Temple and Lehmann bounds for a power plus a logarithm in the s wave

In the continuum in three dimensions, H = −∇² + V(r) (ħ = 1, mass ½), with V(r) = r² + 0.2 ln r. Bound the lowest level E with ℓ = 0, using N-term polynomials in r times r e^(−1.25r) or in r² times r e^(−0.5r²) as reduced radial functions. Errors are relative to the kinetic energy.

Bounds are rounded outwards (lower ones down, upper ones up), and Temple's parameter ρ is rounded down. Errors and the gap come from the printed numbers.

Temple's bound, E ≥ ⟨H⟩ − σ²/(ρ − ⟨H⟩) with σ² = ⟨H²⟩ − ⟨H⟩², follows from (H − E)(H − ρ) ≥ 0. It needs a ρ above ⟨H⟩ and no higher than the rest of this sector's spectrum. Interval arithmetic shows V ≥ 118.5711 − 0.0000912384/sinh²(0.096r) − 118.720512 sech²(0.096r). That Pöschl–Teller potential, a constant plus α²s(s − 1)/sinh²(αr) − α²b(b + 1) sech²(αr) with α = 0.096, s = 0.99 and b = 113, adds −α²(b − s − 2n)² to that constant for n nodes. It therefore has its second level at 118.5711 − (0.096·110.01)² ≈ 7.037, so take ρ = 7. For reference, node counting gives 3.00174386 < E < 3.00174388, with a kinetic energy near 1.55. The tables give the N-term Ritz upper bound, that state's variance and Temple bound, and Lehmann's lower bound. Brackets give errors from the middle of the node count's interval.

For u = r e^(−1.25r), Hu/u = 2.5/r − 1.5625 + r² + 0.2 ln r. ⟨1/r⟩ = 5/4 = 1.25, ⟨r²⟩ = 1.92 and ⟨ln r⟩ ≈ 0.00649360, so ⟨H⟩ ≈ 3.48380. The square is 6.25/r² − 7.8125/r + 2.44140625 + 5r − 3.125r² + r⁴ + 0.04 ln²(r) + ln(r)/r − 0.625 ln r + 0.4r² ln r, so ⟨H²⟩ ≈ 19.5313 − 9.7656 + 2.4414 + 6.0000 − 6.0000 + 9.2160 + 0.0158 − 0.6169 − 0.0041 + 0.4530 ≈ 21.271 and σ² ≈ 9.134. Temple subtracts 9.134/3.516 ≈ 2.598.
With u normalized and ru added, the matrices of 1, H and H² are S ≈ [[1, 1.2], [1.2, 1.92]], H ≈ [[3.4838, 4.54656], [4.54656, 10.4425]] and G ≈ [[21.2709, 22.156], [22.156, 92.8552]]. From the unrounded entries, Ritz's equation is λ² − 12.9576λ + 32.7257 ≈ 0. Lehmann's bound, the best Temple bound in the span, is the root below ρ of det(G − ρH − λ(H − ρS)), here λ² − 31.2491λ + 35.9854 ≈ 0.
N | Ritz | its σ² | its Temple bound | Lehmann
1 | 3.49 (32%) | 9.13 | 0.88 (137%) | 0.88 (137%)
2 | 3.44 (28%) | 11.25 | 0.27 (176%) | 1.19 (117%)
3 | 3.19 (12%) | 3.45 | 2.28 (47%) | 2.70 (19%)
4 | 3.036 (2.2%) | 1.25 | 2.72 (18%) | 2.915 (5.6%)
6 | 3.020 (1.2%) | 1.02 | 2.76 (16%) | 2.951 (3.3%)
8 | 3.0032 (0.094%) | 0.126 | 2.971 (2.0%) | 2.9943 (0.48%)
At N = 8 (0.1 s), the Ritz state's innermost 1% of probability carries 45% of σ², and its outermost 1% carries 46%.

For u = r e^(−0.5r²), Hu/u = 3 + 0.2 ln r. ⟨ln r⟩ ≈ 0.018244987, so ⟨H⟩ ≈ 3.003648997. The square is 9 + 0.04 ln²(r) + 1.2 ln r, so ⟨H²⟩ ≈ 9.000000 + 0.009361 + 0.021894 ≈ 9.031255 and σ² ≈ 0.009348. Temple subtracts 0.009348/3.996 ≈ 0.002339.
Adding r²u gives S ≈ [[1, 1.5], [1.5, 3.75]], H ≈ [[3.00365, 4.60547], [4.60547, 17.6637]] and G ≈ [[9.03126, 14.5476], [14.5476, 98.3339]]. From the unrounded entries, Ritz's equation is λ² − 10.073965λ + 21.230080 ≈ 0. Lehmann's is λ² − 10.230953λ + 21.698401 ≈ 0.
N | Ritz | its σ² | its Temple bound | Lehmann
1 | 3.003649 (0.12%) | 0.009348 | 3.00130 (0.029%) | 3.00130 (0.029%)
2 | 3.002011 (0.017%) | 0.00290 | 3.00128 (0.030%) | 3.00131 (0.028%)
3 | 3.001830 (0.0056%) | 0.001475 | 3.00146 (0.018%) | 3.00146 (0.018%)
4 | 3.001783 (0.0025%) | 0.000921 | 3.00155 (0.013%) | 3.00155 (0.013%)
6 | 3.001757 (0.00085%) | 0.000480 | 3.00163 (0.0073%) | 3.00163 (0.0073%)
8 | 3.0017500 (0.00040%) | 0.000305 | 3.001673 (0.0046%) | 3.001673 (0.0046%)
At N = 8 (0.6 s), the Ritz state's innermost 1% of probability carries 58% of σ², and its outermost 1% carries 7%. The node count's ρ = 7.06 would take Lehmann's bound to 3.001675 (0.0044%).

With ρ = 7, the tables give at best 3.001673 ≤ E ≤ 3.0017500, a gap of 0.0050%.